Effective mass along ∇x from the ground state's density, in a simple cubic lattice with space group P4₂32

In the infinite continuum, H = −∇² + (∇²√ρ)/√ρ has ground state √ρ, where

ρ = 1 + 0.5 C₁ − 0.15 C₂
C₁ = sin x sin y sin z
C₂ = cos 2x cos y − cos 2x cos z + cyclic

For small k along ∇x the lowest band is φ|k|². Bound φ = m/m*, which is also a mean-field condensate's superfluid fraction at this density. “+ cyclic” adds the two images, under x → y → z → x, of all the terms before it in its sum.

Bounds are rounded outwards (lower ones down, upper ones up). Percentages come from the printed numbers.

For periodic u, the state √ρ exp(iκ(x + u)) has energy κ²J, where J = ⟨ρ|∇(x + u)|²⟩ is a mean over the cell. The best u is exact to order κ², so φ = min J. Subdividing the cell proves 0.39 ≤ ρ ≤ 1.61, so φ ≥ 0.39. By Cauchy–Schwarz, any conserved current also gives a lower bound. A uniform one gives φ ≥ 1/⟨1/ρ⟩ ≥ 0.92, and straight streamlines (Leggett) the mean of each line's harmonic mean, φ ≥ 0.94. At fixed x, ρ averages to 1, so no u(x) improves on φ ≤ 1.

Any u has a residual r = ∇·ρ∇(x + u), and correcting it would lower J by exactly ⟨r (−∇·ρ∇)⁻¹ r⟩. Replacing ρ there by its extremes puts the minimum between J − R/0.39 and J − R/1.61, where R = ⟨r (−∇²)⁻¹ r⟩. These 25 waves are needed, with −∇²f = tf:

wave | t | mean square
f₁ = cos x sin y sin z | 3 | 1/8
f₂ = sin 2x cos y − sin 2x cos z | 5 | 1/2
f₃ = sin x cos 2y − sin x cos 2z | 5 | 1/2
f₄ = sin x cos y + sin x cos z | 2 | 1/2
f₅ = sin 2x | 4 | 1/2
f₆ = sin 2x cos y cos z | 6 | 1/8
f₇ = cos x sin 2y sin z − cos x sin y sin 2z | 6 | 1/4
f₈ = sin x cos 2y cos z + sin x cos y cos 2z | 6 | 1/4
f₉ = sin 2x cos 2y + sin 2x cos 2z | 8 | 1/2
f₁₀ = sin 3x cos y + sin 3x cos z | 10 | 1/2
f₁₁ = sin x cos 3y + sin x cos 3z | 10 | 1/2
f₁₂ = sin 3y sin z − sin y sin 3z | 10 | 1/2
f₁₃ = sin 2x cos 2y cos 2z | 12 | 1/8
f₁₄ = cos 3x sin 2y sin z − cos 3x sin y sin 2z | 14 | 1/4
f₁₅ = sin 3x cos 2y cos z + sin 3x cos y cos 2z | 14 | 1/4
f₁₆ = cos 2x sin 3y sin z − cos 2x sin y sin 3z | 14 | 1/4
f₁₇ = sin 2x cos 3y cos z + sin 2x cos y cos 3z | 14 | 1/4
f₁₈ = cos x sin 3y sin 2z − cos x sin 2y sin 3z | 14 | 1/4
f₁₉ = sin x cos 3y cos 2z + sin x cos 2y cos 3z | 14 | 1/4
f₂₀ = sin 4x | 16 | 1/2
f₂₁ = sin 4x cos y cos z | 18 | 1/8
f₂₂ = sin 3x cos 3y + sin 3x cos 3z | 18 | 1/2
f₂₃ = sin x cos 4y cos z + sin x cos y cos 4z | 18 | 1/4
f₂₄ = sin 4x cos 2y + sin 4x cos 2z | 20 | 1/2
f₂₅ = sin 2x cos 4y + sin 2x cos 4z | 20 | 1/2

∇x·∇C₁ = f₁ and ∇x·∇C₂ = −2 f₂ + f₃. So u = 0 has r = 0.5 f₁ + 0.3 f₂ − 0.15 f₃ and R = 0.5²×(1/8)/3 + 0.3²×(1/2)/5 + 0.15²×(1/2)/5 ≈ 0.02167, giving 0.944 ≤ φ ≤ 0.987. Next vary u in f₁, f₂ and f₃.

−∇·(C₁∇f₁) = (1/4) f₅ − (1/2) f₉ + (3/4) f₁₃
−∇·(C₂∇f₁) = f₇ − f₁₂ + (3/2) f₁₄ − (3/2) f₁₆ + (3/2) f₁₈
−∇·(C₁∇f₂) = f₇ − 2 f₁₄
−∇·(C₂∇f₂) = −(1/4) f₄ + 3 f₆ + (3/2) f₈ − 2 f₉ − (5/4) f₁₀ − (5/4) f₁₁ − 6 f₁₃ + (7/2) f₁₅ + (7/2) f₁₇ + 4 f₂₀ − 9 f₂₁ − (9/4) f₂₂ + (5/2) f₂₄
−∇·(C₁∇f₃) = (3/2) f₁₂ − 2 f₁₆
−∇·(C₂∇f₃) = (1/4) f₄ − f₅ + (5/4) f₁₀ − (5/4) f₁₁ + 6 f₁₃ − (7/2) f₁₅ − (7/2) f₁₉ + (9/4) f₂₂ + (9/2) f₂₃ − (5/2) f₂₅

With coefficients c₁, c₂ and c₃, J = 1 − 0.125 c₁ − 0.3 c₂ + 0.15 c₃ + 0.375 c₁² + 2.5 c₂² + 2.5 c₃². Near its minimum, u = 0.17 f₁ + 0.06 f₂ − 0.03 f₃ has J ≈ 0.97834 and
r = −0.01 f₁ − 0.003375 f₄ − 0.01675 f₅ + 0.027 f₆ − 0.0045 f₇ + 0.0135 f₈ + 0.0245 f₉ − 0.016875 f₁₀ − 0.005625 f₁₁ − 0.003 f₁₂ − 0.14475 f₁₃ + 0.09825 f₁₄ + 0.04725 f₁₅ − 0.06825 f₁₆ + 0.0315 f₁₇ + 0.03825 f₁₈ + 0.01575 f₁₉ + 0.036 f₂₀ − 0.081 f₂₁ − 0.030375 f₂₂ − 0.02025 f₂₃ + 0.0225 f₂₄ + 0.01125 f₂₅.
Then R ≈ 0.000815 (its largest parts being 27% from f₁₃, 21% from f₁₄ and 10% from f₁₆), so 0.9762 ≤ φ ≤ 0.9779. The best u has the symmetry of ∇x·∇ρ, and all such waves up to a cutoff give:

symmetrized waves in u | J ≤ | φ ≥ | φ ≤ | width/(1 − φ) | time
6 with t ≤ 5 | 0.9783 | 0.9763 | 0.9779 | 7.1% | 5 ms
16 with t ≤ 10 | 0.9783 | 0.9764 | 0.9778 | 6.2% | 0.9 ms
36 with t ≤ 17 | 0.97760 | 0.97725 | 0.97752 | 1.2% | 1 ms
83 with t ≤ 29 | 0.977461 | 0.977433 | 0.977454 | 0.093% | 2 ms
183 with t ≤ 50 | 0.9774492 | 0.9774469 | 0.9774487 | 0.0080% | 7 ms
405 with t ≤ 85 | 0.97744816 | 0.97744808 | 0.97744815 | 0.00031% | 23 ms

So 1.02307217 ≤ m*/m ≤ 1.02307225. Second order in ρ − 1 gives 1 − 0.02167, which is provably too high, by about 3.9% of 1 − φ.

Changing the modulation gives:

ρ | second order | certified φ
1 + 0.25 C₁ − 0.075 C₂ | 0.9946 | [0.9945, 0.9946]
1 − 0.15 C₂ | 0.9888 | [0.9883, 0.9884]
1 + 0.5 C₁ | 0.9896 | [0.9893, 0.9894]